The saturation field of the Hubbard model on the triangular lattice

Spin-½ electrons move on an infinite two-dimensional lattice. The bond vectors, in the lattice basis, are (1,0), (0,1), (1,1). Each site has six bonds.

  H = −Σ_bonds t T_ij + Σ_sites U d_i,

with T_ij = Σ_σ (c†_iσ c_jσ + h.c.), n_i = n_i↑ + n_i↓ and d_i = n_i↑ n_i↓. Here t = 1 and U = 12. There is n = 1 electron per site. A field adds −ω times the total Sᶻ. What is the least ω = ω_c at which the state with all spins up is a ground state?

Bounds are rounded outwards (lower ones down, upper ones up), and Lanczos's values of Δ up; a tiny safety margin can shift even round values. Percentages come from the printed bounds.

A lower bound on ω_c. The polarized state cannot hop, and is an eigenstate of H with energy 0 per site. If one flipped spin changes H by Δ, a dilute gas of them wins for ω < −Δ. Apply S⁻_i, summed over the cells R with phase exp(ik·R) at k = (0, π). Lanczos's recursion from this state has the diagonal elements 0, 12, 12, 12, 12 and squared couplings 16, 20, 15.2, 1636/95. Two vectors give Δ = 6 − √(36 + 16) ≤ −1.2111, and further ones −1.3499, −1.3642 and −1.3658.
A larger basis has every configuration, up to translation, that H reaches in a few steps from a flip within one site. With 127 of them, the lowest Δ is about 0.000 at k = (0, 0), −0.675 at (0, π/2), −1.366 at (0, π), −0.336 at (π/3, −π/3), −1.019 at (2π/3, −2π/3), −1.587 at (2π/3, 2π/3) and −1.394 at (π, π/2). At k = (2π/3, 2π/3) the proved bounds are:
steps | configurations | ω_c is at least
1 | 7 | 1.4351
2 | 19 | 1.5730
3 | 37 | 1.5858
4 | 61 | 1.5870
6 | 127 | 1.5871
Going on to 469 configurations adds nothing at this precision.
The flip can also fall apart. A hole at k = (2π/3, 2π/3) changes H by at most −2.9999, and a distant down electron at k = (0, 0) by at most 6.0000, which together prove nothing.

An upper bound. Spread the terms of one cell of H − ωSᶻ − μ Σ n_i over equivalent places in a cluster operator h. The whole is then a positive sum of symmetric copies of h, so if all spins up is lowest in each, it is an exact ground state. The table has the least ω for which this was proved, with each type of term's total shared equally and with the shares optimized. Sites are named by position, so 10 is the site at (1,0).
row | sites | bonds | equal weights | optimized | excess over 1.5871 | seconds
(a) | 00 01 | 1 | 7.417 | 7.417 | 367% | <0.1
(b) | 00 01 11 | 3 | 3.825 | 3.825 | 141% | <0.1
(c) | 00 01 10 11 | 5 | 3.713 | 3.179 | 100% | <0.1
(d) | 00 01 02 11 12 | 7 | 3.545 | 2.814 | 77% | 0.3
(e) | 00 01 02 11 12 22 | 9 | 3.414 | 2.542 | 60% | 0.7
(f) | 00 01 10 11 12 21 | 9 | 3.723 | 2.568 | 62% | 0.6
(g) | 00 01 10 11 12 21 22 | 12 | 3.399 | 2.322 | 46% | 2

Row (a), with sites numbered from 1 as listed, has bonds 12. At ω = 7.42 and μ = 2.295, take
  h = −3 T_12 + 12(d_1 + d_2)/2 − 2.295(n_1 + n_2)/2 − 7.42(Sᶻ_1 + Sᶻ_2)/2.
All spins up has −6.005. With Sᶻ lower by ½, 1, 3/2, … the lowest levels exceed that by about 0.003, 0.002, 3.71, 7.42. So ω_c ≤ 7.42. The table's 7.417 has a separate certificate, not shown, with less rounded coefficients.

Row (b) has bonds 12 13 23. At ω = 3.83 and μ = 3.636, take
  h = −3(T_12 + T_13 + T_23)/3 + 12(d_1 + d_2 + d_3)/3 − 3.636(n_1 + n_2 + n_3)/3 − 3.83(Sᶻ_1 + Sᶻ_2 + Sᶻ_3)/3.
All spins up has −5.551. The levels exceed that by about 0.85, 0.002, 0.004, 1.28, 3.40, 3.83. So ω_c ≤ 3.83. The table's 3.825 has a separate certificate.

Row (d) has bonds 12 14 23 24 25 35 45. At ω = 2.82 and μ = 4.633, take
  h = −0.681(T_12 + T_23)/2 − 0.54(T_14 + T_35)/2 − 1.367(T_24 + T_25)/2 − 0.412 T_45 + 0.874(d_1 + d_3)/2 + 5.486 d_2 + 5.64(d_4 + d_5)/2 − 0.19(n_1 + n_3)/2 − 2.26 n_2 − 2.183(n_4 + n_5)/2 − 0.562(Sᶻ_1 + Sᶻ_3)/2 − 0.961 Sᶻ_2 − 1.297(Sᶻ_4 + Sᶻ_5)/2.
All spins up has −6.043. The levels exceed that by about 0.14, 0.001, 0.01, 0.12, 0.27, 0.50, 0.89, 1.17, 2.64, 2.82. So ω_c ≤ 2.82. The table's 2.814 has a separate certificate.

Row (e) has bonds 12 14 23 24 25 35 45 46 56. At ω = 2.55 and μ = 4.609, take
  h = −1.456(T_12 + T_14 + T_23 + T_35 + T_46 + T_56)/6 − 1.544(T_24 + T_25 + T_45)/3 + 1.107(d_1 + d_3 + d_6)/3 + 10.893(d_2 + d_4 + d_5)/3 − 0.233(n_1 + n_3 + n_6)/3 − 4.376(n_2 + n_4 + n_5)/3 − 0.603(Sᶻ_1 + Sᶻ_3 + Sᶻ_6)/3 − 1.947(Sᶻ_2 + Sᶻ_4 + Sᶻ_5)/3.
All spins up has −5.884. The levels exceed that by about 0.09, 0.001, 0.01, 0.06, 0.10, 0.16, 0.44, 0.61, 1.10, 1.36, 2.42, 2.55. So ω_c ≤ 2.55. The table's 2.542 has a separate certificate.

Row (g) is best, and equal weights reach only 3.399. Result: 1.5871 ≤ ω_c ≤ 2.322. So no larger complex can lie more than 0.7349 per flip below the best of the trial states. The upper bound comes from row (g), by a separate certificate that is not shown.